Slowest relaxation of a stirred mixture of 4 species

N particles react by
2A ⇌ B + D, k = 2 forward, 2 back
A + B ⇌ B + C, k = 2 forward, 3 back
A + D ⇌ 2C, k = 4 forward, 9 back
2B ⇌ B + D, k = 1 forward, 1 back
B + C ⇌ C + D, k = 3 forward, 3 back
C + D ⇌ 2D, k = 3 forward, 2 back
at rates k·nn′/N, or k·n(n − 1)/N for like reactants. Bound the master equation's least nonzero decay rate Δ, over all compositions, as N → ∞.

All bounds are rounded outwards (lower ones down, upper ones up). The percentage width comes from the printed bounds.

Write dp/dt = −Hp/N. Detailed balance holds at A:B:C:D = 3:3:2:3, so H is similar to a sum of positive terms hᵢⱼ, one for each pair of particles. Two particles: H = [[4,0,−2], [0,2,−1], [−4,−2,3]] on AA,BB,BD; H = [[2,−3,0,0], [−2,6,−3,0], [0,−3,6,−4], [0,0,−3,4]] on AB,BC,CD,DD; H = [[4,−18], [−4,18]] on AD,CC; and H = 0 on any other pair. So a pair term has norm 22.

Upper bounds. The fractions obey a′ = −4a² − 2ab − 4ad + 3bc + 4bd + 9c², b′ = 2a² − b² − 3bc − bd + 3cd, c′ = 2ab + 8ad − 3bc − 18c² − 3cd + 2d², d′ = 2a² − 4ad + b² + 3bc − 3bd + 9c² − 2d². Near an equilibrium, linear observables are eigenfunctions up to an error of order 1/√N, so each nonzero eigenvalue x of the linearized dynamics is at least Δ. Its matrix is minus the Jacobian. For example, by composition A:B:C:D,
3:3:2:3 has [[42,−12,−45,0], [−12,15,0,−3], [−30,0,90,−30], [0,−3,−45,33]]/11, x(121x³ − 1980x² + 7758x − 7830) = 0, so Δ ≤ 1.596.

Lower bounds. H² sums products of pair terms that coincide (≥ 0), share one particle (T) or are disjoint (R ≥ 0). If T + tR ≥ κH for n particles and some fixed t, averaging over the n-subsets of N particles gives T + tR(n − 3)/(N − 3) ≥ κH(N − 2)/(n − 2). For large N the left side is at most H², so Δ ≥ κ/(n − 2).

Lower bounds on Δ as n grows. Knabe's version uses only the n-particle gap ε and the pair term's norm, and the other columns are κ/(n − 2):
n | largest matrix | gap ε of H ≥ | Knabe (ε − 22)/(n − 2) | t = 0 | t = 1 | t = 100 | seconds
3 | 20 | 1.242 | none | fails (≈ −11) | fails (≈ −11) | fails (≈ −11) | 0.02
4 | 35 | 3.591 | none | fails (≈ −4.1) | fails (≈ −2.9) | 1.15 | 0.03
5 | 56 | 5.915 | none | fails (≈ −2.0) | fails (≈ −0.59) | 1.551 | 0.03
7 | 120 | 9.173 | none | fails (≈ −0.41) | 1.02 | 1.574 | 0.06
10 | 286 | 13.99 | none | 0.439 | 1.26 | 1.584 | 0.4

So 1.584 ≤ Δ ≤ 1.596, a width of 0.75% of the upper bound. A worst state (uncertified) at n = 10, t = 100 has mean composition 25:31:17:27%, against 27:27:18:27% (100% in all before rounding) for the best equilibrium above.